An electron outside a charged metal sphere

The sphere has radius a = 15 and charge 1, and the electron has ℓ = 1. At height z, with the centrifugal term included, v = 0.25/z − 0.25/(z + 30) − 8.5/(z + 15)² + 1/(z + 15). In atomic units H = −½ d²/dz² + V on the continuum z > 0, with a hard wall at 0 and V = −v. Enclose E, the second level.

Bounds are rounded outwards (lower ones down, upper ones up). Gaps come from the printed numbers.

Near 0, v ≈ 0.25/z + 37/1800, and far out v ≈ 1/(z + 15) − 1/(z + 15)² + 1687.5/(z + 15)⁴.

Some values, each from the unrounded v:
z | z·v | V
0.6 | 0.263 | −0.438
2 | 0.293 | −0.147
5 | 0.358 | −0.0716
10 | 0.452 | −0.0452
20 | 0.583 | −0.0291
30 | 0.666 | −0.0222
50 | 0.762 | −0.0152
100 | 0.863 | −0.00863

Temple's E ≥ ⟨H⟩ − variance/(ρ − ⟨H⟩) needs a floor ρ under all but two levels. Counting nodes in a staircase below V gives ρ = −0.0158.

Lehmann's and Ritz's bounds from z (1 + (α − 0.25)z)exp(−αz), with a geometric sequence of α chosen afresh in each row. The moments (uncertified) are Ritz's, and the variance is that of the mixture with the highest Temple bound. Gaps are relative to the binding at the best upper bound.
functions | first α | ratio | ⟨z⟩ | ⟨v⟩ | variance | lower | upper | gap/binding | seconds, given the α
2 | 0.17 | 1.2 | 19.5 | 0.0372 | 6.6e-7 | −0.024323 | −0.024244 | 0.0033 | 0.02
3 | 0.17 | 1.3 | 19.5 | 0.0369 | 5.6e-8 | −0.0242646 | −0.0242579 | 2.8e-4 | 0.02
4 | 0.2 | 1.2 | 19.1 | 0.0374 | 1.6e-7 | −0.0242675 | −0.0242581 | 3.9e-4 | 0.02
6 | 0.1 | 1.2 | 19.2 | 0.0372 | 9.6e-10 | −0.024262795 | −0.024262711 | 3.5e-6 | 0.03
9 | 0.1 | 1.2 | 19.2 | 0.0372 | 3.3e-12 | −0.02426272666 | −0.02426272632 | 1.4e-8 | 0.04

So −0.02426272666 ≤ E ≤ −0.02426272632. Half of the variance comes from z < 5.8 with two functions, and from z < 67 with 9. The state is bound by about 660 meV, 1.0 nm above the wall on average.

Varying a:
a | lower | upper
5.25 | −0.036388 | −0.036387
10.5 | −0.028131 | −0.028130
15 | −0.024263 | −0.024262
21 | −0.020991 | −0.020990
42 | −0.015607 | −0.015606